Building a superpotential for a power plus a logarithm in two dimensions, one function at a time

In the continuum in two dimensions, H = −∇² + V(r) (ħ = 1, mass ½), with V(r) = r² − 0.2 ln r. Bound the lowest level E with m = 0 and with |m| = 2 by factorizing H. Errors are relative to the kinetic energy.

Bounds are rounded outwards (lower ones down, upper ones up). Errors come from the printed numbers, unless stated otherwise.

For m = 0 and any φ(r), let A = d/dr − 1/(2r) + φ. On reduced radial functions H = A†A + L, where L = V + φ′ + φ/r − φ², so E ≥ inf L (Barta), as A†A ≥ 0. If the solution of Au = 0 has a finite norm and energy, it gives the upper bound ⟨L⟩. Maximizing inf L is a convex problem. Of 33 candidate terms, each step adds the one that does best and can be rounded and proved in interval arithmetic, with near ties going to the shorter formula. A few of the others, picked by rank, are compared with it, using unrounded and uncertified optima. The tables give each step's bounds, L at a few radii, and the time to round and prove the lower bound. Errors are measured from the middle of the node count's interval.

1. Alone, r leaves an error of 6.1%. Using r/√(4 + r²) instead would make it 4.3 times as large, and using r/(4 + r²) instead would make it 7.3 times as large. With φ = 0.95r, L = 1.9 + 0.0975r² − 0.2 ln r ≥ 1.997, tightest at r ≈ 1.0. Here u = √r exp(−0.475r²).
2. Adding r e^(−2r) removes 87% of the error. That gain would be 91% as large with r/(0.25 + r²), under 1% with e^(−r) and under 1% with a constant. With φ = 0.967r − 0.196r e^(−2r), L = 1.934 + 0.064911r² − 0.2 ln r − 0.392e^(−2r) + 0.392r e^(−2r) + 0.379064r²e^(−2r) − 0.038416r²e^(−4r) ≥ 2.047, tightest at r ≈ 0.34 and 1.3. Here u = √r exp(−0.4835r² − 0.049e^(−2r) − 0.098r e^(−2r)).
3. Adding r e^(−0.25r²) removes 44% of the error. That gain would be 85% as large with r/(4 + r²), under 1% with √(1 + r) and under 1% with 1/√r. With φ = 0.985r − 0.17r e^(−2r) − 0.0246r e^(−0.25r²), L = 1.97 + 0.029775r² − 0.2 ln r − 0.0492e^(−0.25r²) + 0.060762r²e^(−0.25r²) − 0.34e^(−2r) + 0.34r e^(−2r) + 0.3349r²e^(−2r) − 0.00060516r²e^(−0.5r²) − 0.008364r²e^(−r(2 + 0.25r)) − 0.0289r²e^(−4r) ≥ 2.0504, tightest at r ≈ 0.46 and 1.6.
4. Adding r/(0.04 + r²) removes 82% of the error. That gain would be 98% as large with r/√(0.25 + r²). With φ = 0.9869r − 0.151r e^(−2r) − 0.02843r e^(−0.25r²) − 0.00295r/(0.04 + r²), φ′ = 0.9869 + 0.151(2r − 1)e^(−2r) + 0.014215(r² − 2)e^(−0.25r²) + 0.07375(1 + 5r)(5r − 1)/(1 + 25r²)² and L ≥ 2.05394, tightest at r ≈ 0.18, 0.55, 1.1 and 2.3.

A validated node count gives 2.054698730 < E < 2.054698731, with a kinetic energy near 0.952.
step | lower | error | upper | error | L(0.07) | L(0.42) | L(0.86) | L(1.4) | L(2) | time
1 | 1.997 | 6.1% | 2.05523 | 0.056% | 2.432 | 2.091 | 2.002 | 2.024 | 2.151 | 5 ms
2 | 2.047 | 0.81% | 2.054734 | 0.0037% | 2.1507 | 2.0484 | 2.0516 | 2.0484 | 2.0899 | 20 ms
3 | 2.0504 | 0.45% | 2.0547070 | 0.00087% | 2.1795 | 2.0506 | 2.0526 | 2.0508 | 2.0520 | 50 ms
4 | 2.05394 | 0.080% | 2.05469925 | 0.000055% | 2.0898 | 2.05416 | 2.05403 | 2.05411 | 2.05420 | 0.1 s

Refitting without one term multiplies the final unrounded error by 440 (r), 29 (r e^(−2r)), 9.6 (r e^(−0.25r²)) and 5.5 (r/(0.04 + r²)). At step 4 the dual optimum (uncertified), the lowest-energy distribution that these terms can't rule out, puts probabilities 0.0855, 0.3491, 0.5165 and 0.0489 at r ≈ 0.1767, 0.5226, 1.168 and 2.255. Its ⟨r⟩ ≈ 0.911 and ⟨V⟩ ≈ 1.10 compare with the true 0.911 and 1.10.

For |m| = 2, L = V + φ′ + 5φ/r − φ².

1. Alone, r leaves an error of 0.60%. Using r/√(25 + r²) instead would make it 7.1 times as large, and using r/(25 + r²) instead would make it 13 times as large. With φ = 0.983r, L = 5.898 + 0.033711r² − 0.2 ln r ≥ 5.889, tightest at r ≈ 1.7. Here u = r^(5/2) exp(−0.4915r²).
2. Adding r e^(−r) removes 96% of the error. That gain would be 97% as large with r/√(0.25 + r²). With φ = 0.9923r − 0.0561r e^(−r), L = 5.9538 + 0.01534071r² − 0.2 ln r − 0.3366e^(−r) + 0.0561r e^(−r) + 0.11133606r²e^(−r) − 0.00314721r²e^(−2r) ≥ 5.90618, tightest at r ≈ 1.2 and 2.1. Here u = r^(5/2) exp(−0.49615r² − 0.0561e^(−r) − 0.0561r e^(−r)).
3. Adding r/√(0.25 + r²) removes 39% of the error. That gain would be 78% as large with r e^(−4r²). With φ = 0.998r − 0.02r e^(−r) − 0.02186r/√(0.25 + r²), φ′ = 0.998 + 0.02(r − 1)e^(−r) − 0.04372/(1 + 4r²)^(3/2) and L ≥ 5.90643, tightest at r ≈ 0.88 and 1.9.

A validated node count gives 5.90682179 < E < 5.90682180, with a kinetic energy near 2.95.
step | lower | error | upper | error | L(0.6) | L(1.2) | L(1.6) | L(2.2) | L(3) | time
1 | 5.889 | 0.60% | 5.906889 | 0.0023% | 6.012 | 5.910 | 5.890 | 5.903 | 5.982 | 6 ms
2 | 5.90618 | 0.022% | 5.90682219 | 0.000013% | 5.9169 | 5.90620 | 5.90645 | 5.90626 | 5.91358 | 40 ms
3 | 5.90643 | 0.013% | 5.90682192 | 4.2×10⁻⁶% | 5.90837 | 5.90671 | 5.90662 | 5.90663 | 5.91152 | 60 ms

At step 3 the dual optimum (uncertified), the lowest-energy distribution that these terms can't rule out, puts probabilities 0.265 and 0.735 at r ≈ 0.917 and 1.96. Its ⟨r⟩ ≈ 1.68 and ⟨V⟩ ≈ 2.95 compare with the true 1.68 and 2.96.

These factorizations alone put the excitation energy between 3.8517 and 3.8529.